A moment hierarchy for spins 5/2 on an elongated hexagonal bipyramid

All 14 sites have spin s = 5/2. H = Σ J Sᵢ·Sⱼ over 30 bonds:
J = 1 on the path 1–2–…–6, the path 7–8–…–12, 1–6, 1–7, 1–13, 2–8, 2–13, 3–9, 3–13, 4–10, 4–13, 5–11, 5–13, 6–12, 6–13, 7–12, 7–14, 8–14, 9–14, 10–14, 11–14, 12–14
It has 7.8×10¹⁰ states and 24 site symmetries. Enclose its ground-state energy E₀.

Bounds, including those in the coupled state's steps, are rounded outwards (lower ones down, upper ones up). Gaps and percentages come from the printed bounds.

Luttinger–Tisza. As a matrix, J + diag(μ) ⪰ 0 for μ = 3 on {1…12} and 1.5 on {13,14}. Then H + ½Σ μSᵢ² is a sum of squares, and E₀ ≥ −½Σ μ s(s+1) = −½(12×3×8.75 + 2×1.5×8.75) ≥ −170.63. With s² instead, unentangled states have ⟨H⟩ ≥ −121.88.

Or split H into solvable pieces and their symmetry images, and add up the minima. S(A) sums the spins on the sites A:
  0.5 S(1,8)·S(2,7) ≥ −0.5×5×(5 + 1) = −15 [6 images]
  0.25 S(1,2,13)² ≥ 0.25×(1/2)×(3/2) = 0.1875 [12 images]
Pairs in several pieces get their full J: 2×0.5 = 1 on 1–2, 1–7, 1–13 (and pairs equivalent by symmetry). Subtract the squares' s(s+1) terms, 9×8.75 = 78.75. So E₀ ≥ −6×15 + 12×0.1875 − 78.75 = −166.5. Luttinger–Tisza's optimum would make 0.5 S(1,8)·S(2,7) ≈ −16.4, below its minimum.

From above, couple spins of sizes a and b to c (a ⊗ b → c), step by step. In a coupled state Sᵢ acts as gᵢS(A) (projection theorem), with g = 1 at first. Joining A to B adds the energy K times the product S(A)·S(B), where K = Σ J gᵢgⱼ over the bonds between them:
  Align S(1,3) to 5: g = 1/2.
  Align S(2,4,6) to 15/2: g = 1/3.
  Align S(7,9) to 5: g = 1/2.
  Align S(8,10,12) to 15/2: g = 1/3.
  S(2,4,6) with S₁₃, 15/2 ⊗ 5/2 → 7: product (56 − 63.75 − 8.75)/2 = −8.25, K = 3×1×(1/3) = 1, energy −8.25; g scales by (63.75 − 8.25)/56 = 111/112 and 1/112.
  S(2,4,6,13) with S(7,9), 7 ⊗ 5 → 12: product (156 − 56 − 30)/2 = 35, K = 0, energy 0; g scales by (56 + 35)/156 = 7/12 and 5/12.
  S(1,3) with S(2,4,6,7,9,13), 5 ⊗ 12 → 7: product (56 − 30 − 156)/2 = −65, K = 4×1×(37/192)×(1/2) + 2×1×(5/24)×(1/2) + 2×1×(1/192)×(1/2) = 115/192, energy −7475/192; g scales by (30 − 65)/56 = −5/8 and 13/8.
  S(1,2,3,4,6,7,9,13) with S₁₁, 7 ⊗ 5/2 → 19/2: product (99.75 − 56 − 8.75)/2 = 17.5, K = 0, energy 0; g scales by (56 + 17.5)/99.75 = 14/19 and 5/19.
  S(8,10,12) with S₁₄, 15/2 ⊗ 5/2 → 7: product (56 − 63.75 − 8.75)/2 = −8.25, K = 3×1×(1/3) = 1, energy −8.25; g scales by (63.75 − 8.25)/56 = 111/112 and 1/112.
  S₅ with S(8,10,12,14), 5/2 ⊗ 7 → 19/2: product (99.75 − 8.75 − 56)/2 = 17.5, K = 0, energy 0; g scales by (8.75 + 17.5)/99.75 = 5/19 and 14/19.
  S(1,2,3,4,6,7,9,11,13) with S(5,8,10,12,14), 19/2 ⊗ 19/2 → 0: product (0 − 99.75 − 99.75)/2 = −99.75, K > 0.73685, energy < −73.500.
So E₀ ≤ −2×8.25 − 7475/192 − 73.500 < −128.93, with S = 0.

Matrix-product states of spin 0 keeping 10, 30, 100 and 300 multiplets (41 s) certify E₀ ≤ −131.15, −134.68, −135.93 and −136.17. From below, minimize ⟨H⟩ over moments that obey ⟨O†O⟩ ≥ 0 for O in a growing span of operators, and two commutator conditions that any ground state meets. Quadratics are Sᵢ·Sⱼ, Sᵢ×Sⱼ and the symmetric traceless tensors SᵢᵃSⱼᵇ (also with i = j). Gaps are relative to the best trial energy, −136.17:
  the identity and the 14 spins, which is Luttinger–Tisza with the best μ (10 moments, <0.1 s): E₀ ≥ −170.63, gap 25%
  + quadratics on the 30 bonds (109 moments, 0.1 s): E₀ ≥ −138.16, gap 1.5%
  + quadratics on 72 pairs within distance 2 (243 moments, 0.4 s): E₀ ≥ −137.58, gap 1.0%
  + quadratics on all 91 pairs (248 moments, 0.5 s): E₀ ≥ −137.46, gap 0.95%
  + ⟨[H, Sᵢ·Sⱼ×Sₖ]⟩ = 0 (248 moments, 0.3 s): E₀ ≥ −137.45, gap 0.94%
  + ⟨[O†, [H, O]]⟩ ≥ 0 (248 moments, 1 s): E₀ ≥ −137.19, gap 0.75%
  + Sᵢ(Sⱼ·Sₖ) and Sᵢ·Sⱼ×Sₖ on connected sites (1884 moments, 7 s): E₀ ≥ −136.40, gap 0.17%
So −9.743 ≤ E₀/14 ≤ −9.726. Entanglement gains at least −121.88 + 136.17 = 14.29, and the enclosure's width, 0.23, is 1.6% of that.

The quadratics gain 33.17 in reaching −137.46. That bound falls to −140.40 (9% of the gain lost) without Sᵢ·Sⱼ, falls to −161.23 (72% of the gain lost) without Sᵢ×Sⱼ and barely changes without the tensors.

Uncertified mean ⟨Sᵢ·Sⱼ⟩ in the last relaxation (trial state in brackets), for 84 of the 91 pairs:
  distance 1: −5.93 (−5.95) on 12 pairs like 1–2, −6.94 (−6.92) on 6 pairs like 1–7, −1.97 (−1.94) on 12 pairs like 1–13
  distance 2: 5.86 (5.87) on 12 pairs like 1–3, −4.96 (−4.99) on 6 pairs like 1–4, 5.25 (5.27) on 12 pairs like 1–8, 1.51 (1.47) on 12 pairs like 1–14
  distance 3: −5.82 (−5.84) on 12 pairs like 1–9
The pieces' gap of 22% arises as the trial state's unrounded correlations give 0.5 S(1,8)·S(2,7) ≈ −12.9 against −15 and 0.25 S(1,2,13)² ≈ 1.6 against 0.1875.

With ⟨H⟩ at most the trial energy, quadratics and commutators certify that in any ground state ⟨Sᵢ·Sⱼ⟩, averaged over the 12 pairs like 1–13, is in [−2.28, −1.68], out of [−8.75, 6.25]. Likewise S(S+1) ≤ 4.3, so the total spin is at most 1.